Lowest level of a dodecomino with free and hard walls

A · · · ·
B · · · ·
C D E F G
H I J · ·
K L · · ·

In the union of these 12 unit squares, a particle has the energy ∫|∇ψ|² + ∮αψ², so that ∂ψ/∂n + αψ = 0 on the boundary. Here α = ∞ (hard, ψ = 0) along the left of ABCHK, the right of AB and the right of L; and α = 0 (free, or Neumann) on every other wall. Bound the lowest eigenvalue λ, in the continuum. How does λ respond to a change of one wall?

Bounds are rounded outwards (lower ones down, upper ones up). Gaps come from the printed bounds.

Along a straight run of squares, the energy per unit probability is at least the lowest level of an interval with the same length and end coefficients.

direction | runs | length | α at the ends | level ≥
along x | A, B | 1 | ∞, ∞ | 9.869
along x | CDEFG | 5 | 0, ∞ | 0.098
along x | HIJ | 3 | 0, ∞ | 0.274
along x | KL | 2 | ∞, ∞ | 2.467
along y | ABCHK | 5 | 0, 0 | 0
along y | DIL | 3 | 0, 0 | 0
along y | EJ | 2 | 0, 0 | 0
along y | F, G | 1 | 0, 0 | 0

No square's two runs are cheaper than C's, so slicing gives λ ≥ 0.098.

From above, try a piecewise bilinear ψ with these corner values:

 0  0  ·  ·  ·  ·
 0  0  ·  ·  ·  ·
 0  0  5 10 15 17
 0  1  4  8 15 17
 0  1  0  5  ·  ·
 0  0  0  ·  ·  ·

Summed over A to L, ∫|∇ψ|² = (0 + 0 + 4 + 100 + 136 + 226 + 24 + 6 + 46 + 196 + 4 + 4)/6 = 373/3 and ∫ψ² = (0 + 0 + 4 + 274 + 1708 + 5296 + 9228 + 12 + 100 + 748 + 4 + 4)/36 = 8689/18. So λ ≤ 2238/8689 ≤ 0.2576.

Hersch's method gives each shared edge its own number p, and adds p∫ψ² over that edge to the energy on one side and −p∫ψ² on the other, which changes nothing in total. Each square then separates into intervals with these Robin coefficients at their ends (α at walls), and λ is at least the lowest square's level. The table gives each interval's two coefficients and its ground state, with rounded constants and coordinates measured within the square, and adds up the exact levels, each rounded down.

square | x ends: ground state | y ends: ground state | level ≥
A | (∞, ∞): sin(πx) | (−3.1, 0): cosh(3.11(1−y)) | 9.869 − 9.687 = 0.182
B | (∞, ∞): sin(πx) | (−3.11, 3.1): cosh(3.11(1−y) + 3.2) | 9.869 − 9.673 = 0.196
C | (∞, −1.53): sinh(1.33x) | (0.37, 3.11): sin(1.40(1−y) + 0.42) | −1.769 + 1.972 = 0.203
D | (1.53, −0.59): sin(0.168x + 0.11) | (0.17, 0): cos(0.401(1−y)) | 0.028 + 0.160 = 0.188
E | (0.59, −0.48): sinh(0.409x + 0.85) | (0.4, 0): cos(0.593(1−y)) | −0.168 + 0.351 = 0.183
F | (0.48, −0.19): cos(0.426x − 0.85) | (0, 0): 1 | 0.181
G | (0.19, 0): cos(0.423(1−x)) | (0, 0): 1 | 0.178
H | (∞, −0.92): sin(0.486x) | (0.51, −0.37): sinh(0.216y + 0.45) | 0.236 − 0.047 = 0.189
I | (0.92, −0.83): sinh(0.809x + 1.4) | (1.79, −0.17): sin(0.915y + 0.47) | −0.655 + 0.836 = 0.181
J | (0.83, 0): cos(0.802(1−x)) | (0, −0.4): cosh(0.678y) | 0.643 − 0.460 = 0.183
K | (∞, −0.72): sin(0.891x) | (0, −0.51): cosh(0.781y) | 0.794 − 0.610 = 0.184
L | (0.72, ∞): sin(1.93(1−x)) | (0, −1.79): cosh(1.88y) | 3.717 − 3.520 = 0.197

Hence λ ≥ 0.178, set by G. Subdividing tightens this. Each row below uses the optimal p on its grid for the lower bound, and Rayleigh–Ritz with piecewise biquadratic functions for the upper one. Graded parts grow as 1:3:5:… from both ends.

parts per side | numbers p | functions | lower | upper | gap/upper | time
1 | 14 | 50 | 0.181 | 0.222 | 18% | 8 ms
2 equal | 76 | 198 | 0.188 | 0.216 | 13% | 20 ms
4 graded | 344 | 782 | 0.197 | 0.210 | 6.2% | 40 ms
8 graded | 1456 | 3102 | 0.2026 | 0.2078 | 2.5% | 0.1 s
16 graded | 5984 | 12350 | 0.2048 | 0.2070 | 1.1% | 0.6 s

With a single wall changed, the same two methods give these enclosures of λ, for seven of the ten walls.

wall | α | lower | upper
left of ABCHK | ∞ → 0 | 0.1809 | 0.1862
right of AB | ∞ → 0 | 0.1992 | 0.2017
right of L | ∞ → 0 | 0.1706 | 0.1718
top of DEFG | 0 → ∞ | 1.482 | 1.517
bottom of KL | 0 → ∞ | 0.2050 | 0.2081
top of A | 0 → ∞ | 0.2041 | 0.2073
right of J | 0 → ∞ | 0.340 | 0.352